Critical couplings of the well r/sinh(r) in two dimensions, from Birman–Schwinger traces

In the continuum in two dimensions, H = −∇² − g v(r) (ħ = 1, mass ½), with v(r) = r/sinh(r). Bound states with |m| = 1 appear at couplings g₁ < g₂ < …. Bound the first two from the sums Tₙ = Σⱼ gⱼ⁻ⁿ, then repeat for |m| = 2 and for |m| = 3.

Bounds are rounded outwards (lower ones down, upper ones up). Percentages come from the printed numbers.

At zero energy the radial function is r f, with f″ + 3f′/r = −g v f and f(0) = 1. It decays when the Jost function D(g) = f(∞) vanishes. Expanding f = Σ(−g)ⁿfₙ gives f₀ = 1 and fₙ₊₁(r) = ∫₀^r s v(s) [1 − (s/r)²] fₙ(s) ds/2, and these nested integrals were enclosed with piecewise Taylor polynomials in 0.7 s. With D = Σ(−g)ⁿdₙ:

d₁ = ∫ r v dr/2 ≈ 2.103600
d₂ ≈ 1.424534, d₃ ≈ 0.4729141, d₄ ≈ 0.09299956, d₅ ≈ 0.01208290, d₆ ≈ 0.001113827

Decimals are shown rounded, and later steps use unrounded values. D is the determinant Π(1 − g/gⱼ) of a positive kernel, so T₁ = d₁, T₂ = d₁T₁ − 2d₂, and so on by Newton's identities:

T₂ ≈ 4.425131 − 2.849069 ≈ 1.576062
T₃ ≈ 3.3154043 − 2.9966499 + 1.4187423 ≈ 1.737497
T₄ ≈ 3.654997 − 2.245155 + 0.9948219 − 0.3719983 ≈ 2.032666
T₅ ≈ 2.410914, T₆ ≈ 2.869843

Positivity means Tₙ^(−1/n) < g₁ < Tₙ₋₁/Tₙ. By Bonferroni's inequalities, the first zero of D cut off at order n is a lower bound for odd n and an upper one for even n. A validated node count gives 0.8389364 < g₁ < 0.8389365, and brackets give each printed bound's relative error, from the middle of that interval.

n | Tₙ^(−1/n) | Tₙ₋₁/Tₙ | zero at order n
1 | 0.475 (43%) | none | 0.475 (43%)
2 | 0.796 (5.1%) | 1.335 (59%) | none
3 | 0.8318 (0.85%) | 0.908 (8.2%) | 0.781 (6.9%)
4 | 0.8374 (0.18%) | 0.855 (1.9%) | 0.8486 (1.2%)
5 | 0.83861 (0.039%) | 0.8432 (0.51%) | 0.83823 (0.084%)
6 | 0.838861 (0.0090%) | 0.8401 (0.14%) | 0.838978 (0.0050%)

Four traces also define a 2×2 Ritz problem, (T₁ − gT₂)(T₃ − gT₄) = (T₂ − gT₃)², or g² − 8.323763g + 6.339679 = 0. Its roots G₁ ≈ 0.84803 and G₂ ≈ 7.4757 give g₁ ≤ 0.8481, 1.8 times closer than T₃/T₄, and g₂ ≤ 7.48. Taking G₂⁻⁴ ≈ 0.000320 out of T₄ raises that trace's bound from 0.837497 to g₁ ≥ 0.837530, which removes 2.3% of its error. Taking G₁⁻² ≈ 1.3905 out of T₂ gives g₂ ≥ 2.32, which is 21% below the node count's g₂ ≈ 2.9487.

For |m| = 2, the kernel is [1 − (s/r)⁴]/4:
d₁ = ∫ r v dr/4 ≈ 1.051800
d₂ ≈ 0.4400798, d₃ ≈ 0.1014422, d₄ ≈ 0.01490392
T₂ ≈ 1.1062828 − 0.8801597 ≈ 0.2261231
T₃ ≈ 0.2378363 − 0.4628759 + 0.3043265 ≈ 0.07928690
T₄ ≈ 0.08339394 − 0.09951223 + 0.10669686 − 0.05961567 ≈ 0.03096290
Then g² − 20.47254g + 45.12115 = 0, so 2.384 ≤ g₁ ≤ 2.52 and, from T₃, 3.95 ≤ g₂ ≤ 18.0.

For |m| = 3, the kernel is [1 − (s/r)⁶]/6:
d₁ = ∫ r v dr/6 ≈ 0.7011999
d₂ ≈ 0.2110838, d₃ ≈ 0.03697887, d₄ ≈ 0.004300497
T₂ ≈ 0.491681244 − 0.422167576 ≈ 0.06951367
T₃ ≈ 0.04874297 − 0.14801192 + 0.11093660 ≈ 0.01166765
T₄ ≈ 0.008181357 − 0.014673208 + 0.025929577 − 0.017201990 ≈ 0.002235736
Then g² − 39.24453g + 173.7137 = 0, so 4.59 ≤ g₁ ≤ 5.09 and, from T₃, 6.26 ≤ g₂ ≤ 34.2.

In these two cases node counts give g₁ ≈ 2.4095 and 4.7174, and g₂ ≈ 5.4201 and 8.6256, so g₂/g₁ goes from 3.51 to 2.25 and 1.83. Bargmann's 1/T₁ now falls short of g₁ by 61% and 70%, and T₂^(−1/2) by 13% and 20%. These intervals don't order the second |m| = 1 level and the first |m| = 3 level, which the node count puts at g ≈ 2.9487 and 4.7174.